Four electrons on a ring with a lattice of two wells

Four electrons (ħ = m = 1) move in the continuum on a ring of circumference 4, with −2 ≤ x ≤ 2, in the potential v(x) = −0.2 cos(πx). They have the softened Coulomb repulsion w(r) = 1/√(r² + 1) along the chord r = (4/π)|sin(πΔx/4)|. E is the lowest singlet without flux. What does a flux Φ of half a quantum do?

Bounds, including those on w and one-electron levels, are rounded outwards (lower ones down, upper ones up). Tabulated gaps come from the printed numbers.

The lowest one-electron levels are:
Φ | orbital | free wavenumber | energy to first order in v | certified at least
0 | 1 | 0 | 0 + 0 | −0.005
0 | 2, 3 | ±(1/2)π | 1.234 + 0 ± 0.100 | 1.132, 1.332
0 | 4, 5 | ±π | 4.935 + 0 ± 0 | 4.934, 4.938
½ | 1, 2 | ±(1/4)π | 0.308 + 0 ± 0 | 0.303, 0.303
½ | 3, 4 | ±(3/4)π | 2.776 + 0 ± 0 | 2.779, 2.779
Dropping w gives E ≥ −2 × 0.005 + 2 × 1.132 = 2.254, and w ≥ w(4/π) ≥ 0.617 for each of six pairs raises that to 5.956.

A preliminary trial state gives E ≤ 6.72. Bazley's inequality w ≥ P[P(w + c)⁻¹P]⁻¹P − c holds for any projection P and shift c > 0. If P keeps the orbital products with energy under the cutoff 6.72 + 6c, all others stay at or above 6.72, and a finite matrix gives the bound. Projected singly, the pairs in the orbitals (1,1,2,2), even or odd under exchange, would trade means for harmonic means:
pair | number | ⟨w⟩ | 1/⟨1/(w + 0.05)⟩ − 0.05
(1,1) even | 1 | 0.775 | 0.754
(1,2) odd | 3 | 0.775 − 0.096 ≈ 0.679 | 0.673
(1,2) even | 1 | 0.775 + 0.096 ≈ 0.871 | 0.857
(2,2) even | 1 | 0.783 | 0.757
First order is about 2.254 + 0.775 + 3 × 0.679 + 0.871 + 0.783 ≈ 6.720. The cutoff 7.02 keeps ten singlets and gives 6.682. The best trial state's main configurations in the first eight orbitals have these uncertified weights.
orbitals | energy | in that matrix's lowest state | in the best trial state
(1,1,2,2) | −2 × 0.005 + 2 × 1.132 = 2.254 | 0.9990 | 0.9982
(2,2,3,3) | 2 × 1.132 + 2 × 1.332 = 4.928 | 0.0010 | 0.0009
(1,2,3,4) | −0.005 + 1.132 + 1.332 + 4.934 = 7.393 | left out | 0.0005
(1,1,3,3) | −2 × 0.005 + 2 × 1.332 = 2.654 | under 0.0001 | 0.0003
all others | – | under 0.0005 | 0.0001

Rayleigh–Ritz gives upper bounds, and gaps are relative to w's effect, 4.46.
c | cutoff | states | lower | upper | gap | time
0.05 | 7.02 | 10 | 6.682 | 6.722 | 0.90% | 30 ms
0.7 | 10.92 | 25 | 6.7171 | 6.7183 | 0.027% | 30 ms
2 | 18.72 | 101 | 6.718079 | 6.718146 | 0.0015% | 50 ms
5 | 36.72 | 343 | 6.7181355 | 6.7181375 | 4.5×10⁻⁵% | 0.13 s
At the fixed cutoff 18.72, c = 0.1 gives 6.717940, c = 1 gives 6.718043, c = 2 gives 6.718079 and c = 2.2 gives only the omitted states' 18.72 − 6 × 2.2 = 5.52. Altogether 6.7181355 ≤ E ≤ 6.7181375. Even without w, the enclosures of the orbital energies would leave a gap of 6.0×10⁻⁷.

The same method encloses the other states.
state | bound without w | main orbitals and weight | lower | upper | minus E
lowest triplet at Φ = 0 | 2.454 | (1,1,2,3), over 99% | 6.9001141 | 6.9001167 | [0.1819766, 0.1819812]
lowest quintet at Φ = 0 | 7.393 | (1,2,3,4), over 99% | 11.7299984 | 11.7299994 | [5.0118609, 5.0118639]
lowest singlet at Φ = ½ | 1.212 | degenerate | 5.6696797 | 5.6696810 | [−1.0484578, −1.0484545]
lowest triplet at Φ = ½ | 3.688 | degenerate | 8.123016 | 8.123029 | [1.4048785, 1.4048935]
lowest quintet at Φ = ½ | 6.164 | degenerate | 10.4987144 | 10.4987154 | [3.7805769, 3.7805799]
The flux lowers the ground state by between 1.0484545 and 1.0484578. The ground state is a singlet at both fluxes.

Other repulsions give:
w | ground state at Φ = 0 | at Φ = ½ | shift
0.1/√(r² + 1) | singlet [2.70396, 2.70397] | singlet [1.65838, 1.65839] | [−1.04559, −1.04557]
0.25/√(r² + 1) | singlet [3.37371, 3.37372] | singlet [2.32755, 2.32756] | [−1.04617, −1.04615]
0.5/√(r² + 1) | singlet [4.48929, 4.48930] | singlet [3.44227, 3.44228] | [−1.04703, −1.04701]
1.5/√(r² + 1) | singlet [8.94413, 8.94414] | singlet [7.89455, 7.89456] | [−1.04959, −1.04957]